The vorticity at which a superconducting disc nucleates in a non-uniform field

The linearized Ginzburg–Landau operator H = (−i∇ − A)² acts on the continuum disc r < 1, with ∂ψ/∂r = 0 at r = 1. The field is B = 8 − 16r², plus a line of 0.25 flux quanta at the centre, where ψ vanishes, so A_φ = 0.25/r + 4r − 4r³. Which angular factor e^(imφ) has the lowest level E, and what is E?

Bounds are rounded outwards (lower ones down, upper ones up). Gaps come from the printed numbers.

The enclosed flux is Φ = 0.25 + 4r² − 4r⁴ quanta, and sector m has the potential (m − Φ)²/r². Since 0.25 ≤ Φ ≤ 1.25, any m < 0 or m > 2 has a higher potential everywhere than the nearer of those two, and can't be lowest. Put x = r² and write the radial function as r^|m − 0.25| f(x). For f > 0 obeying the boundary conditions, a sector's lowest level lies within the range of Hf/f (Barta). When its numerator and denominator are expanded in x^j(1 − x)^(n − j), with n the larger degree, Hf/f is a weighted mean of the ratios of their coefficients. Numerical solutions suggest separating the sectors at 2.1.

m = 1: Hf = −4x f″ − 7f′ − (6 − 22x + 32x² − 16x³)f, with f′(1) = −(3/8)f(1).
  f = 13 − 8x + 4x² − x³, f′ = −8 + 8x − 3x²,
  Hf/f = (−22 + 246x − 571x² + 558x³ − 278x⁴ + 96x⁵ − 16x⁶)/(13 − 8x + 4x² − x³).
The ratios are −22/13 ≈ −1.69, 114/70 ≈ 1.63, 329/159 ≈ 2.07, 294/195 ≈ 1.51, 100/136 ≈ 0.74, 28/51 ≈ 0.55, 13/8 ≈ 1.63, all below 2.1.

m = 0: Hf = −4x f″ − 5f′ + (2 + 14x − 32x² + 16x³)f, with f′(1) = −(1/8)f(1).
  f = 8 − x + 4x² − 4x³ + x⁴, f′ = −1 + 8x − 12x² + 4x³,
  Hf/f = (21 + 38x − 106x² + 140x³ − 198x⁴ + 206x⁵ − 96x⁶ + 16x⁷)/(8 − x + 4x² − 4x³ + x⁴).
The ratios are 21/8 ≈ 2.63, 185/55 ≈ 3.36, 563/166 ≈ 3.39, 915/281 ≈ 3.26, 797/285 ≈ 2.80, 403/172 ≈ 2.34, 127/57 ≈ 2.23, 21/8 ≈ 2.63, all above 2.1.

m = 2: Hf = −4x f″ − 11f′ − (14 − 30x + 32x² − 16x³)f, with f′(1) = −(7/8)f(1).
  f = 26 − 39x + 36x² − 20x³ + 5x⁴, f′ = −39 + 72x − 60x² + 20x³,
  Hf/f = (65 + 246x − 1366x² + 2564x³ − 2446x⁴ + 1366x⁵ − 480x⁶ + 80x⁷)/(26 − 39x + 36x² − 20x³ + 5x⁴).
The ratios are 65/26 ≈ 2.50, 701/143 ≈ 4.90, 1475/348 ≈ 4.24, 1699/485 ≈ 3.50, 1345/415 ≈ 3.24, 807/216 ≈ 3.74, 271/63 ≈ 4.30, 29/8 ≈ 3.63, all above 2.1.

So the ground state has m = 1. Polynomials fitted to flatten Hf/f about the numerical energies, checked exactly, for it and for m = 0, which lies about 1.72 higher:
degree | E ≥ | E ≤ | m = 0 level ≥ | ≤ | E's gap/splitting | seconds
3 | 0.1 | 1.9 | 2.2 | 3.4 | 1.0 | 0.01
4 | 0.91 | 1.20 | 2.767 | 2.807 | 0.17 | 0.01
6 | 1.062 | 1.075 | 2.7814 | 2.7895 | 0.0076 | 0.02
8 | 1.06854 | 1.06884 | 2.785464 | 2.785480 | 1.7e-4 | 0.03
11 | 1.06869198 | 1.06869278 | 2.78547143 | 2.78547164 | 4.7e-7 | 0.04

The candidate sectors' lowest levels are about 2.785 (m = 0), 1.069 (m = 1) and 3.804 (m = 2).

The lowest sector as B is scaled, with the flux line fixed:
factor | m | lower | upper
0.3 | 0 | 0.9863 | 0.9864
0.55 | 1 | 1.3099 | 1.3100
0.85 | 1 | 1.0916 | 1.0917
1 | 1 | 1.0686 | 1.0687
1.1 | 1 | 1.0854 | 1.0855
So E is lower at factor 0.85 than at 0.55, although the field is stronger.